Lowest level of a quantum-well structure with 250 meV barriers

In this cross-section the outer rectangles reach to infinity. The inner columns are 6, 5 and 4 nm wide, and the inner rows, from the top, 5, 3 and 8 nm high.

  1    2   [3]   4    5
  6    7   [8]  [9]  10
 11   12  [13]  14   15
 16  [17] [18] [19] [20]
 21   22   23  [24]  25

Brackets mark the well material, with V = 0 and effective mass m = 0.067. Elsewhere V = 250 meV and m = 0.092. Bound the lowest level E of −∇·c∇ + V in the plane, where c = (38.1/m) meV·nm², and its binding energy below the continuum of the quantum wells. Then bound the probabilities of some well-occupied rectangles.

Bounds, including those on the binding energy and probabilities, are rounded outwards (lower ones down, upper ones up). Gaps, binding energies and the probabilities' ranges come from the printed bounds.

In meV and nm, c = 568.7 in the well and 414.1 outside. Motion along any one column or row costs at least that line's one-dimensional lowest level ε.

line | well widths | ε ≥
column 1, 6, 11, 16, 21 | no well | 250
column 2, 7, 12, 17, 22 | 8 nm | 41.9
column 3, 8, 13, 18, 23 | unbounded | 0
column 4, 9, 14, 19, 24 | 5 nm and unbounded | 0
column 5, 10, 15, 20, 25 | 8 nm | 41.9
row 1, 2, 3, 4, 5 | 5 nm | 75.8
row 6, 7, 8, 9, 10 | 9 nm | 35.5
row 11, 12, 13, 14, 15 | 5 nm | 75.8
row 16, 17, 18, 19, 20 | unbounded | 0
row 21, 22, 23, 24, 25 | 4 nm | 96.2

The outermost lines put the continuum's edge between 41.9496 and 41.9497. With ε as the potential along the other axis, and the smaller c throughout, the adiabatic bound is E ≥ 16.6 by columns and 24.9 by rows. Hard walls around an 8 nm strip give E ≤ 568.7×π²/64 ≤ 87.8, too high to show binding.

Hersch's method gives each shared border its own number p, and adds p∫ψ² over that border to the energy on one side and −p∫ψ² on the other, which changes nothing in total. Each rectangle then separates into intervals with these Robin coefficients at their ends (c∂ψ/∂n + pψ = 0), and E is at least the lowest rectangle's level. The table gives each interval's two coefficients and its ground state, with rounded constants and coordinates measured within the rectangle, and adds up the exact levels, each rounded down.

rectangle | x ends: ground state | y ends: ground state | level ≥
1 | (open, −294): exp(0.710x) | (−34, open): exp(−0.0821y) | 250 − 208.8 − 2.8 = 38.4
2 | (294, −284): sinh(0.686x + 2.0) | (−80, open): exp(−0.193y) | 250 − 194.8 − 15.5 = 39.7
3 | (284, 172): cos(0.340x − 0.97) | (−124, open): exp(−0.218y) | 65.7 − 27.1 = 38.6
4 | (−172, 250): sinh(0.409(4−x) + 0.83) | (−242, open): exp(−0.584y) | 250 − 69.4 − 141.5 = 39.1
5 | (−250, open): exp(−0.604x) | (−156, open): exp(−0.377y) | 250 − 151.0 − 58.8 = 40.2
6 | (open, −166): exp(0.401x) | (−244, 34): cosh(0.592(5−y) + 0.14) | 250 − 66.6 − 145.0 = 38.4
7 | (166, −286): cosh(0.691x + 0.66) | (−76, 80): sinh(0.182(5−y) + 1.7) | 250 − 197.6 − 13.7 = 38.7
8 | (286, 100): sin(0.308x + 0.55) | (−98, 124): sinh(0.163(5−y) + 0.97) | 53.9 − 15.1 = 38.8
9 | (−100, 246): sinh(0.0942(4−x) + 0.22) | (64, 242): sin(0.276(5−y) + 0.58) | −5.1 + 43.4 = 38.3
10 | (−246, open): exp(−0.594x) | (−162, 156): cosh(0.391(5−y) + 2.0) | 250 − 146.2 − 63.5 = 40.3
11 | (open, −146): exp(0.353x) | (−256, 244): cosh(0.619(3−y) + 1.9) | 250 − 51.5 − 158.7 = 39.8
12 | (146, −202): cosh(0.488x + 0.91) | (−206, 76): cosh(0.519(3−y) + 0.37) | 250 − 98.8 − 111.6 = 39.6
13 | (202, 150): cos(0.311x − 0.85) | (−98, 98): exp(−0.172y) | 55.0 − 16.9 = 38.1
14 | (−150, 18): cosh(0.389(4−x) + 0.11) | (−226, −64): cosh(0.599(3−y) − 0.26) | 250 − 62.7 − 148.7 = 38.6
15 | (−18, open): exp(−0.0435x) | (−292, 162): cosh(0.711(3−y) + 0.62) | 250 − 0.8 − 209.3 = 39.9
16 | (open, −316): exp(0.763x) | (188, 256): sin(0.273(8−y) + 0.42) | 250 − 241.2 + 30.8 = 39.6
17 | (316, −72): sin(0.0249x + 0.045) | (312, 206): sin(0.260y + 0.44) | 0.3 + 38.3 = 38.6
18 | (72, −2): cos(0.141x − 0.73) | (230, 98): sin(0.218y + 0.49) | 11.3 + 27.0 = 38.3
19 | (2, 36): cos(0.125x − 0.028) | (124, 226): sin(0.227(8−y) + 0.52) | 8.8 + 29.3 = 38.1
20 | (−36, open): exp(−0.0633x) | (264, 292): sin(0.267(8−y) + 0.48) | −2.3 + 40.6 = 38.3
21 | (open, −228): exp(0.551x) | (open, −188): exp(0.454y) | 250 − 125.6 − 85.4 = 39.0
22 | (228, 26): sin(0.237x + 0.41) | (open, −312): exp(0.753y) | 250 + 23.2 − 235.1 = 38.1
23 | (−26, −180): cosh(0.448x − 0.14) | (open, −230): exp(0.555y) | 250 − 83.1 − 127.8 = 39.1
24 | (180, 134): cos(0.339x − 0.75) | (open, −124): exp(0.218y) | 65.4 − 27.1 = 38.3
25 | (−134, open): exp(−0.324x) | (open, −264): exp(0.637y) | 250 − 43.4 − 168.3 = 38.3

Hence E ≥ 38.1, set by rectangles 13, 19 and 22. Subdividing tightens this. Each row below uses the optimal p on its grid for the lower bound, and Rayleigh–Ritz with piecewise biquadratic functions for the upper one. Those end in exponential tails.

parts per inner side | per open side | numbers p | lower | upper | gap/binding | time
1 | 1 | 40 | 38.39 | 42.02 | 162% | 10 ms
2 | 2 | 180 | 39.35 | 39.90 | 25% | 40 ms
4 | 4 | 760 | 39.60 | 39.73 | 5.8% | 0.1 s
8 | 8 | 3120 | 39.680 | 39.711 | 1.4% | 0.5 s
16 | 17 | 13284 | 39.7017 | 39.7094 | 0.34% | 3.6 s

It binds by 2.2402 to 2.2480 meV (the table divides by the first), where the adiabatic bound allows 17.1 and the certificate 3.9.

Add a potential ±v where the ground state has probability P. As a trial state it gives E(±v) ≤ E ± vP, so with E ≤ 39.7094, Hersch's lower bounds on E(+v) and E(−v) confine P.

place | v | E(+v) ≥ | E(−v) ≥ | proved range of P | best trial state
20 | 1 | 40.0204 | 39.2992 | 31.1% to 41.1% | 36.1%
18 | 2 | 40.1105 | 39.2126 | 20.0% to 24.9% | 22.4%
19 | 2 | 40.0795 | 39.2604 | 18.5% to 22.5% | 20.5%
17 | 2 | 39.8246 | 39.5235 | 5.7% to 9.3% | 7.5%
the barrier | 5 | 39.9281 | 39.4266 | 4.3% to 5.7% | 5.0%